Certifying the spin gap of the cation of bicyclo[3.1.0]hexatriene in the Hubbard model

The neutral parent is C₆H₄, with the SMILES C1=CC2=CC2=C1. Its six carbons, numbered in that order, have one π orbital each, and the seven bonds are 1–2–3–4–5–6, 1–6 and 3–5. The Hamiltonian is H = −t Σ hᵢⱼ + U Σ nᵢ↑nᵢ↓, where hᵢⱼ = Σσ (c†ᵢσ cⱼσ + h.c.) hops along a bond. Here t = 1 and U = 6, so energies are in units of t.

For five π electrons in this finite lattice model, E(S) is the lowest energy with total spin S. Which spin lies lowest, and by how much?

Bounds are rounded outwards (lower ones down, upper ones up). Gaps and percentages come from the rounded numbers.

The Hückel levels are −2.438, −1.139, −0.618, 0.820, 1.618 and 1.757, so five free electrons leave an open shell, with one in the orbital at −0.618. Atom by atom, the frontier orbital is (0, 0.60, 0.37, 0, −0.37, −0.60) at −0.618.

S | multiplets | free electrons | E(S) ≤ (numerical eigenvector)
1/2 | 210 | −7.77 | −4.472
3/2 | 84 | −5.81 | −3.640
5/2 | 6 | −1.76 | −1.756

The trial states suggest Δ = E(3/2) − E(1/2) ≈ 0.832, but a positive lower bound on Δ needs a lower bound on E(3/2) above −4.472. We minimize ⟨H⟩ over moments for which ⟨A†B⟩ is a positive semidefinite matrix, and verify the dual solution in interval arithmetic. The sector enters as ⟨A†Z⟩ = 0 for Z = Σnᵢ − 5 and the total Sᶻ − S and S⁺, which annihilate a multiplet's top state. Operators that lead to an impossible sector are set to annihilate the state. Moments are averaged over the symmetry (2↔6, 3↔5). Rung 0 draws A and B from 1, cᵢσ, nᵢ, nᵢ↑nᵢ↓, cᵢ↑cᵢ↓ and the spins Sᵢ, and each later rung adds a family, all together with adjoints, spin-rotated images and i ↔ j.

rung | added | moments | seconds | E(1/2) ≥ | E(3/2) ≥ | Δ ≥ | Δ ≤
0 | – | 123 and 123 | 0.2 | −7.772 | −5.804 | −1.332 | 4.132
1 | nᵢ↓cᵢ↑ on the 6 atoms | 173 and 173 | 0.2 | −5.158 | −4.198 | 0.274 | 1.518
2 | Sᶻᵢcⱼ↑ + S⁻ᵢcⱼ↓ on the 7 bonds | 375 and 375 | 0.7 | −4.720 | −3.822 | 0.650 | 1.080
3 | Sᶻᵢcₖ↑ + S⁻ᵢcₖ↓ on the 7 pairs i, k two bonds apart | 705 and 705 | 2.9 | −4.643 | −3.780 | 0.692 | 1.003
4 | Sᵢ×Sⱼ on the 7 bonds | 731 and 731 | 3.6 | −4.643 | −3.780 | 0.692 | 1.003
5 | S⁺ᵢcⱼ↓ on the 7 bonds | 1041 and 1041 | 12 | −4.601 | −3.660 | 0.812 | 0.961
6 | nᵢcⱼ↑ on the 7 bonds | 1473 and 1473 | 32 | −4.563 | −3.650 | 0.822 | 0.923
7 | c†ᵢσ cⱼσ′ and cᵢσ cⱼσ′ on the 7 bonds | 1656 and 1656 | 66 | −4.559 | −3.648 | 0.824 | 0.919

Rung 1 is the first to prove Δ > 0, and the last bracket is 11% as wide as the expected gap. For the other spins, a certified diagonalization gives E(5/2) ≥ −1.757. So the ground state is a doublet, and these bounds put every other spin at least 0.824 higher. Here the sectors are small enough for verified Cholesky factorizations of H − E. With the numerical eigenvectors they give −4.4722 ≤ E(1/2) ≤ −4.4721 and −3.6404 ≤ E(3/2) ≤ −3.6403, so 0.8317 ≤ Δ ≤ 0.8319. The differences of each rung's two lower bounds, 0.960, 0.898, 0.863, 0.863, 0.941, 0.913 and 0.911 from rung 1 on, are only estimates. At rung 7, a rotation-invariant mixture with only ⟨S²⟩ ≥ 15/4 has 570 moments and gives E(3/2) ≥ −4.126, a loss of 0.478. Keeping Sᶻ = 3/2 but dropping the condition on S⁺ gives −3.648, with no loss at these digits.

Some uncertified moments at rung 7, beside the symmetry-averaged trial states', are:

moment | S = 1/2, optimum | S = 1/2, trial | S = 3/2, optimum | S = 3/2, trial
⟨Sᶻ₁⟩ | −0.062 | −0.120 | 0.433 | 0.438
⟨Sᶻ₂⟩ | 0.221 | 0.259 | 0.379 | 0.382
⟨Sᶻ₃⟩ | 0.053 | 0.061 | 0.031 | 0.026
⟨Sᶻ₄⟩ | 0.014 | −0.019 | 0.248 | 0.247
⟨h₁₂⟩ | 0.882 | 0.880 | 0.265 | 0.255
⟨h₂₃⟩ | 0.664 | 0.588 | 0.733 | 0.732
⟨h₃₄⟩ | 1.020 | 1.062 | 0.792 | 0.799
⟨h₃₅⟩ | 0.887 | 0.933 | 1.020 | 1.028
electrons per orbital at −2.438 | 1.779 | 1.782 | 1.725 | 1.726
electrons per orbital at −1.139 | 1.606 | 1.635 | 1.061 | 1.059
electrons per orbital at −0.618 | 1.023 | 0.980 | 0.956 | 0.955
electrons per orbital at 0.820 | 0.263 | 0.239 | 0.835 | 0.838
electrons per orbital at 1.618 | 0.104 | 0.102 | 0.152 | 0.151

For other values of U the first rungs give these lower bounds on Δ.

U | E(1/2) ≤ | E(3/2) ≤ | difference | rung 1 | rung 2 | rung 3 | rung 4 | rung 5 | rung 6 | rung 7
1 | −6.876 | −5.219 | 1.657 | 1.612 | 1.638 | 1.644 | 1.644 | 1.656 | 1.656 | 1.656
2 | −6.148 | −4.732 | 1.416 | 1.249 | 1.356 | 1.373 | 1.373 | 1.412 | 1.414 | 1.414
4 | −5.113 | −4.050 | 1.063 | 0.651 | 0.925 | 0.959 | 0.959 | 1.050 | 1.056 | 1.057
8 | −4.057 | −3.380 | 0.677 | 0.037 | 0.471 | 0.519 | 0.519 | 0.651 | 0.666 | 0.667
16 | −3.301 | −2.912 | 0.389 | −0.357 | 0.147 | 0.211 | 0.211 | 0.350 | 0.380 | 0.382